Free energy of the Ising model with couplings of both signs on the square lattice with two types of bond

The infinite square lattice has a site at each integer (x,y). Sites that differ by (1,0) share a bond of type 1, and those that differ by (0,1) share a bond of type 2. Each site has a spin + or −, and δᵢⱼ is 1 for equal spins and 0 otherwise. The Boltzmann weight has a factor (7/8)^δᵢⱼ for each bond of type 1 and 4^δᵢⱼ for each bond of type 2. Up to a shift of the energy's zero, that is H = −ΣJσᵢσⱼ with βJ₁ = −0.067 and βJ₂ = 0.693. Z sums these weights on a box of N sites with free boundaries. Bound p = lim (ln Z)/N, which is −βf per site.

Bounds are rounded outwards (lower ones down, upper ones up). Gaps and percentages come from the printed numbers.

Label sublattices by x mod 2, and give the states +, − independent probabilities (1/14, 13/14) on sublattice 0; (13/14, 1/14) on sublattice 1. By Gibbs–Bogoliubov, p is at least any state's entropy plus its mean log weight, here 0.25732 + (13/98) ln(7/8) + (85/98) ln 4, so p ≥ 1.4420.

Order the sites by y, then x, and write the weight as a product of one factor W per site, which depends on that site and on a few earlier ones, its shield. Summing over the last site turns its W into a number R(shield), and so on backwards, so each site multiplies Z by between min R and max R. Moving a positive factor from some sites in one W to their translates in another leaves p unchanged, and can make R more even. Site 0 is the origin, and its shield is the first k of 1, 2, … = (−1,0), (0,−1), (1,−1), (2,−1), (−2,0), (3,−1), (−3,0), (4,−1), (−4,0), (5,−1), (−5,0), (6,−1), (−6,0). Shield states are listed up to reversing all spins.

With nothing moved, only the sites that interact with site 0 matter.
W = (7/8)^δ₀₁ · 4^δ₀₂, so R(++) = 7/2 + 1 = 9/2, R(+−) = 7/8 + 4 = 39/8.
Hence 9/2 ≤ e^p ≤ 39/8, and 1.504 ≤ p ≤ 1.585.

At k = 3, move factors from 1,2 to 0,3 and 2,3 to 1,0.
W = (7/8)^δ₀₁ · 4^δ₀₂ · (38/43)^(δ₀₃ − δ₁₂) · (13/14)^(δ₀₁ − δ₂₃), so R(+++) = 3.5000 + 1.2186 = 4.7186, R(++−) = 3.6776 + 1 = 4.6776, R(+−+) = 0.7180 + 4.0000 = 4.7180, R(+−−) = 0.8750 + 3.8068 = 4.6818.
Hence, rounding outwards, 4.6776 ≤ e^p ≤ 4.7187, and 1.5427 ≤ p ≤ 1.5516.

At k = 4, move factors from 1,2 to 0,3; 1,3 to 0,4 and 2,3 to 1,0.
W = (7/8)^δ₀₁ · 4^δ₀₂ · (15/17)^(δ₀₃ − δ₁₂) · (129/128)^(δ₀₄ − δ₁₃) · (13/14)^(δ₀₁ − δ₂₃), so R(++++) = 4.7111, R(+++−) = 4.6934, R(++−+) = 3.7121 + 1 = 4.7121, R(++−−) = 4.6911, R(+−++) = 4.6859, R(+−+−) = 4.7114, R(+−−+) = 0.8818 + 3.8009 = 4.6827, R(+−−−) = 4.7056.
Hence, rounding outwards, 4.6827 ≤ e^p ≤ 4.7122, and 1.5438 ≤ p ≤ 1.5502.

Next, arbitrary moved factors are optimized for each side separately, the lower one by a local search. The upper bound is then the Markov entropy decomposition, which replaces the entropy per site by that of a site given its shield. Gaps are relative to Δ = p − 1.3195, the gain over uniformly random states, which is 0.228 at the midpoint of the best bounds.
k | shield states | p ≥ | p ≤ | gap/Δ | time
2 | 2 | 1.504 | 1.585 | 36% | 0.03 s
3 | 4 | 1.5432 | 1.5515 | 3.6% | 0.03 s
4 | 8 | 1.5452 | 1.5499 | 2.1% | 0.04 s
5 | 16 | 1.5468 | 1.5480 | 0.53% | 0.03 s
7 | 64 | 1.54732 | 1.54753 | 0.092% | 0.04 s
9 | 256 | 1.547405 | 1.547443 | 0.017% | 0.06 s
11 | 1,024 | 1.5474201 | 1.5474275 | 0.0032% | 0.3 s
13 | 4,096 | 1.5474230 | 1.5474246 | 0.00070% | 5 s

Adding (1,−1) at k = 3 divides the gap by 9.8, while adding (2,−1) at k = 4 removes 43% of it. The Bethe approximation, 1.5449, lies 1.1% of Δ below the best lower bound. At k = 9, the upper bound is 1.585 with nothing moved, no better with one-site factors, 1.547480 with pairs, no better with triples and 1.547443 with four-site factors, as with all factors.

The local distribution that attains the k = 13 upper bound has, uncertified, ⟨δᵢⱼ⟩ = 0.429 on type 1 and ⟨δᵢⱼ⟩ = 0.804 on type 2, against 0.133 and 0.867 in the product state. With the weight 4^(δᵢⱼ) changed to w^(δᵢⱼ), the bounds on p are these.
w | product state ≥ | k = 9 ≥ | k = 9 ≤
5/3 | 0.881 | 0.9165878 | 0.9165891
5/2 | 1.086 | 1.1892277 | 1.1892336
3 | 1.206 | 1.323242 | 1.323254
4 | 1.442 | 1.547405 | 1.547443
5 | 1.643 | 1.730778 | 1.730867
6 | 1.814 | 1.88599 | 1.88617
10 | 2.310 | 2.3421 | 2.3433